Stability against breakup of p K⁺ K⁻ π⁻

Four point charges move in continuous three-dimensional space, with H = Σ pᵢ²/2mᵢ + Σᵢ<ⱼ qᵢqⱼ/rᵢⱼ and ħ = 1. Particles 1 to 4 are p, K⁺, K⁻, π⁻, with charges +1, +1, −1, −1 and masses 8.88, 4.672, 4.672, 1.321 in muon masses, so that energies are in muonic hartree. Only Coulomb forces act, and nothing decays. E is the bottom of the spectrum, at zero total momentum. Labels such as 13 name groups of particles. Is there a bound state, and by how much?

All bounds are rounded outwards (lower ones down, upper ones up), with T and the required −V rounded up. Percentages come from the printed numbers and, except the first trial function's, are rounded down.

By the HVZ theorem the continuum starts at the lowest breakup into two fragments. A trial energy proves binding only against lower bounds on those. A fragment with no attraction counts as 0, and a pair with attraction −g/r and ν = 1/mᵢ + 1/mⱼ has −g²/(2ν). Triples are bounded below by a verified local energy (Barta) or by their pairs. Upper bounds come from Gaussians or from their own breakups. Rounded outwards:
13 (p K⁻): g = 1, ν = 1/8.88 + 1/4.672, energy [−1.53068, −1.53067]
14 (p π⁻): g = 1, ν = 1/8.88 + 1/1.321, energy [−0.57497, −0.57496]
23 (K⁺ K⁻): g = 1, ν = 1/4.672 + 1/4.672, energy −1.168
24 (K⁺ π⁻): g = 1, ν = 1/4.672 + 1/1.321, energy [−0.51492, −0.51491]
123 (p K⁺ K⁻): [−1.53458, −1.53067], not shown to be below its pair 13
124 (p K⁺ π⁻): [−0.59845, −0.59405], at least 3.3% below its pair 14
134 (p K⁻ π⁻): [−1.53324, −1.53067], not shown to be below its pair 13
234 (K⁺ K⁻ π⁻): [−1.16960, −1.16800], not shown to be below its pair 23

The breakups are:
fragments | their charges | energy
13 + 24 | 0, 0 | [−2.04560, −2.04558]
14 + 23 | 0, 0 | [−1.74297, −1.74296]
134 + 2 | −1, +1 | [−1.53324, −1.53067]
123 + 4 | +1, −1 | [−1.53458, −1.53067]
234 + 1 | −1, +1 | [−1.16960, −1.16800]
124 + 3 | +1, −1 | [−0.59845, −0.59405]
12 + 34 | +2, −2 | 0
The lowest is 13 + 24.

A first trial function is exp(−Σ aᵢⱼrᵢⱼ²), with a₁₃ = 2.6, a₁₄ = 0.0025, a₂₃ = 0.010, a₂₄ = 0.30 and the rest zero. Its kinetic energy is (3/2)Σaν ≈ (3/2)(2.6 × 0.3267 + 0.0025 × 0.8696 + 0.010 × 0.4281 + 0.30 × 0.9710) ≈ 1.721. Each ⟨1/r⟩ is √(8/(πΩ)), where Ω is the pair's resistance in a network of conductances aᵢⱼ: Ω₁₂ = 80.38, Ω₁₃ = 0.3843, Ω₁₄ = 82.36, Ω₂₃ = 80.15, Ω₂₄ = 3.311, Ω₃₄ = 82.14. The potential energy is 0.1780 − 2.574 − 0.1758 − 0.1782 − 0.8770 + 0.1761 ≈ −3.451. The total, about −1.730, is 15% short of −2.04560.

Sums of such Gaussians, with every aᵢⱼ locally optimized as a random search adds terms, under a growing cap on their widths, give in ball arithmetic the upper bounds U. Margins are relative, and rounded down.
Gaussians | U | margin below −2.04560 | seconds
1 | −1.731 | −15.4% | 0.1
3 | −1.978 | −3.31% | 0.5
8 | −2.037 | −0.421% | 1.4
20 | −2.04447 | −0.0553% | 3.2
60 | −2.04540 | −0.00978% | 6.6
200 | −2.04678 | 0.0576% | 22

U first passes −2.04560 with 200 Gaussians. The system is bound, by at least 0.00118. A separate splitting of H into triples gives E ≥ −2.2471, so the binding energy is at most 0.202.

In the last trial state (⟨1/r⟩ is rounded so as to raise the energy, and ⟨r⟩ is uncertified):
pairs | qᵢqⱼ | ⟨1/r⟩ | ⟨r⟩ | ⟨r⟩ of the pair alone
12 | +1 | 0.38577 | 5.43 | –
13 | −1 | 2.9866 | 0.511 | 0.490
14 | −1 | 0.36358 | 5.59 | 1.30
23 | −1 | 0.45308 | 5.41 | 0.642
24 | −1 | 1.0201 | 1.47 | 1.46
34 | +1 | 0.34412 | 5.61 | –
Its potential energy is thus V ≤ −4.0934, and its kinetic energy is found to be T ≤ 4.5455/m₁ + 0.66017/m₂ + 4.6070/m₃ + 0.53837/m₄. For other masses the same state, best dilated, gives E ≤ −V²/(4T). That proves binding if it's below each breakup whose fragments don't have opposite charges, since a 1/r tail binds any that do. For example:
change | T | E ≤ | those breakups ≥ | verdict
m₁ × 0.8 | 2.1748 | −1.9261 | −1.9242 (13 + 24) | bound
m₁ × 1.25 | 1.9445 | −2.1542 | −2.1590 (13 + 24) | undecided
m₂ × 0.8 | 2.0822 | −2.0118 | −2.0187 (13 + 24) | undecided
m₂ × 1.25 | 2.0186 | −2.0751 | −2.0694 (13 + 24) | bound
m₃ × 0.8 | 2.2934 | −1.8265 | −1.8302 (13 + 24) | undecided
m₃ × 1.25 | 1.8497 | −2.2646 | −2.2765 (13 + 24) | undecided
m₄ × 0.8 | 2.1488 | −1.9494 | −1.9616 (13 + 24) | undecided
m₄ × 1.25 | 1.9654 | −2.1313 | −2.1407 (13 + 24) | undecided
At the original masses it's enough that −V ≥ 4.0925 > √(4 × 2.0469 × 2.04560). The repulsions add up to at most 0.7299 and can only raise thresholds, so they could all be 0.12% stronger.

Suppose that only one level of the trial state's symmetry lay below ρ = −2.04560, which isn't proved. With the state's variance of 0.145 and ρ − U ≥ 0.00118, Temple's inequality would give E ≥ −2.046789 − 0.145/0.00118 ≥ −125, no better than −2.2471. A further calculation, which weights the residual by the inverse kinetic energy (Lehmann and Goerisch), would give −2.246. Without the hypothesis, this shows only that some level lies between that value and ρ.